Choosing moments to bound the energy of a seven-site cluster with 14 bonds in the Hubbard model

The seven sites have one orbital each, and the 14 bonds are 1–2–…–7, 1–3, 1–4, 1–5, 1–6, 1–7, 2–7, 3–6 and 4–7. The Hamiltonian is H = −Σ tᵢⱼhᵢⱼ + U Σ nᵢ↑nᵢ↓, where hᵢⱼ = Σσ (c†ᵢσ cⱼσ + h.c.) hops along a bond. The hopping tᵢⱼ is 0.5 on 2–3, 2–7, 4–5 and 5–6, and 1 on the other bonds, with U = 3.

E₀ is the lowest energy of this finite lattice model with five electrons. Which of 10 families of constraints raise a lower bound on it most?

Bounds are rounded outwards (lower ones down, upper ones up), and in the table of candidates, shares between 1.5% and 2% are rounded down. Unless stated otherwise, gaps and percentages come from the printed numbers.

The one-electron levels are −3.739, −0.225, 0 (three times), 1.739 and 2.225, so five free electrons leave an open shell, with one in the three orbitals at 0, at a total of −7.93. With the interaction, the best determinant found gives E₀ ≤ −6.3532, and a Lanczos vector of spin 1/2 over 735 determinants gives E₀ ≤ −6.5423. Their difference, 0.1891, serves as the correlation energy.

A ground state chosen with total Sᶻ = ½ makes the matrix ⟨A†B⟩ positive semidefinite for A, B in any list of operators, and has ⟨A†(Σnᵢ − 5)⟩ = ⟨A†(Sᶻ − ½)⟩ = 0, so the least ⟨H⟩ under these conditions is a lower bound. The first list has 1, cᵢσ, nᵢ, nᵢ↑nᵢ↓, cᵢ↑cᵢ↓, the spins Sᵢ and their adjoints. Averaging over the eight permutations of the sites that preserve H leaves 91 unknown moments, and the bound is −7.9193. No state has the optimal moments found. They make site 2 empty, single and double with probabilities p₀ = 0.000, p₁ = 1.000 and p₂ = 0.000, for which Cauchy–Schwarz limits √(⟨h₁₂⟩² + ⟨h₂₃⟩² + ⟨h₂₇⟩²) to √(8p₁)(√p₀ + √p₂) = 0.00, yet they have √(0.510² + 0.806² + 0.806²) = 1.25.

At site 2 the equations of motion are
  [c₂↑, H] = −c₁↑ − 0.5c₃↑ − 0.5c₇↑ + 3n₂↓c₂↑,
  [n₂↓c₂↑, H] = 3n₂↓c₂↑ − (n₂↓c₁↑ − S⁻₂c₁↓ + c†₁↓c₂↑c₂↓) − 0.5(n₂↓c₃↑ − S⁻₂c₃↓ + c†₃↓c₂↑c₂↓) − 0.5(n₂↓c₇↑ − S⁻₂c₇↓ + c†₇↓c₂↑c₂↓).
They suggest some of these 10 candidates, each taken together with adjoints, spin-rotated images and i ↔ j:
- Hubbard operators: nᵢ↓cᵢ↑ on the 7 sites
- bond hops: c†ᵢσ cⱼσ′ on the 14 bonds
- bond pairs: cᵢσ cⱼσ′ on the 14 bonds
- spin-dressed electrons: Sᶻᵢcⱼ↑ + S⁻ᵢcⱼ↓ on the 14 bonds
- charge-dressed electrons: nᵢcⱼ↑ on the 14 bonds
- pair-dressed holes: c†ⱼ↓cᵢ↑cᵢ↓ on the 14 bonds
- spin-3/2 operators: S⁺ᵢcⱼ↓ on the 14 bonds
- spin twists: Sᵢ×Sⱼ on the 14 bonds
- distant spin dressings: Sᶻᵢcₖ↑ + S⁻ᵢcₖ↓ on the 7 pairs i, k two bonds apart
- two-site density matrices: ρ ⪰ 0 on the 14 bonds

Each round tries every candidate left. The table gives the share of the remaining gap that it closes, and the best is kept. A row ends when its family is kept. We stop after six rounds. Figures for sets whose bounds aren't printed use unrounded values.

candidate | round 1 | round 2 | round 3 | round 4 | round 5 | round 6
Hubbard operators | 51%
bond hops | 18% | 13% | 3% | 1% | 2% | 1.7%
bond pairs | 11% | 10% | <0.1% | 0% | 0% | 2%
spin-dressed electrons | 0% | 60%
charge-dressed electrons | 10% | 18% | 13% | 15%
pair-dressed holes | 23% | 9% | 7% | 5% | 16%
spin-3/2 operators | 0% | 2% | 8% | 4% | 4% | 4%
spin twists | 0% | 0% | 0.2% | 0% | 0% | 0%
distant spin dressings | 0% | 46% | 52%
two-site density matrices | 18% | 24% | 2% | 0.1% | 0% | 0%

round | added | moments | largest block | seconds for the kept set | E₀ ≥ | gap/correlation energy
1 | Hubbard operators | 127 | 8 | 0.08 | −7.2175 | 357%
2 | spin-dressed electrons | 364 | 14 | 0.4 | −6.8130 | 143%
3 | distant spin dressings | 557 | 18 | 0.9 | −6.6717 | 68%
4 | charge-dressed electrons | 908 | 25 | 3.2 | −6.6525 | 58%
5 | pair-dressed holes | 1346 | 33 | 7.4 | −6.6354 | 49%
6 | spin-3/2 operators | 1743 | 41 | 41 | −6.6320 | 47%

The spin-dressed electrons work together with the Hubbard operators: they raise the bound by under 0.001 in round 1, but by 0.4045 in round 2. Once the spin-dressed electrons are in, the gain from two-site density matrices falls from 0.160 to 0.006. Leaving one family out of the final set multiplies its gap by 7.3 (Hubbard operators), 2.8 (spin-dressed electrons), 2.1 (distant spin dressings), 1.32 (charge-dressed electrons), 1.18 (pair-dressed holes) and 1.04 (spin-3/2 operators).

Here are some uncertified moments of the optima found, beside the symmetry-averaged trial state's. Spin correlations are left out where the energy needn't fix them yet.

moment | round 1 | round 2 | round 6 | trial state
⟨n₁⟩ | 0.584 | 0.580 | 0.602 | 0.593
⟨n₂⟩ | 0.833 | 0.845 | 0.862 | 0.913
⟨n₃⟩ | 0.688 | 0.683 | 0.669 | 0.645
⟨n₁↑n₁↓⟩ | 0.044 | 0.054 | 0.060 | 0.061
⟨n₂↑n₂↓⟩ | 0.013 | 0.023 | 0.023 | 0.029
⟨n₃↑n₃↓⟩ | 0.020 | 0.031 | 0.038 | 0.041
⟨h₁₂⟩ | 0.650 | 0.598 | 0.682 | 0.632
⟨h₁₃⟩ | 0.724 | 0.742 | 0.709 | 0.744
⟨h₂₃⟩ | 0.462 | 0.448 | 0.311 | 0.313
⟨h₃₄⟩ | 0.635 | 0.607 | 0.645 | 0.634
⟨S₁·S₂⟩ | – | −0.043 | −0.045 | −0.044
⟨S₁·S₃⟩ | – | −0.081 | −0.068 | −0.070
⟨S₂·S₃⟩ | – | −0.185 | −0.132 | −0.168
⟨S₃·S₄⟩ | – | −0.113 | −0.078 | −0.081

The mean occupations per one-electron orbital, each rounded on its own, are:

level | round 1 | round 2 | round 6 | trial state
−3.739 | 1.976 | 1.934 | 1.933 | 1.943
−0.225 | 1.248 | 1.257 | 1.056 | 1.108
0.000 | 0.590 | 0.598 | 0.660 | 0.630
1.739 | 0.004 | 0.014 | 0.017 | 0.030
2.225 | 0.0003 | 0.001 | 0.015 | 0.028

With the multipliers checked in interval arithmetic, the families kept give −6.6320 ≤ E₀ ≤ −6.5423. For other values of U, here is the bracket with the first list and Hubbard operators, and the share of it that one more family closes.

U | −8 | −2 | 1 | 2 | 4 | 8 | 16
E₀ ≤ | −20.508 | −10.461 | −7.271 | −6.861 | −6.283 | −5.617 | −5.045
E₀ ≥ | −21.814 | −10.967 | −7.559 | −7.376 | −7.079 | −6.659 | −6.194
bond hops | 10% | 14% | 9% | 11% | 13% | 13% | 10%
bond pairs | 0% | 0% | 9% | 10% | 10% | 9% | 8%
spin-dressed electrons | 12% | 12% | 59% | 60% | 59% | 55% | 49%
charge-dressed electrons | 30% | 32% | 18% | 18% | 18% | 18% | 17%
pair-dressed holes | 28% | 26% | 10% | 9% | 9% | 10% | 10%
spin-3/2 operators | 13% | 11% | 3% | 2% | 2% | 3% | 2%
spin twists | 0% | 0% | 0% | 0% | 0% | 0% | 0%
distant spin dressings | 10% | 17% | 48% | 46% | 46% | 45% | 39%
two-site density matrices | 18% | 17% | 19% | 22% | 24% | 24% | 20%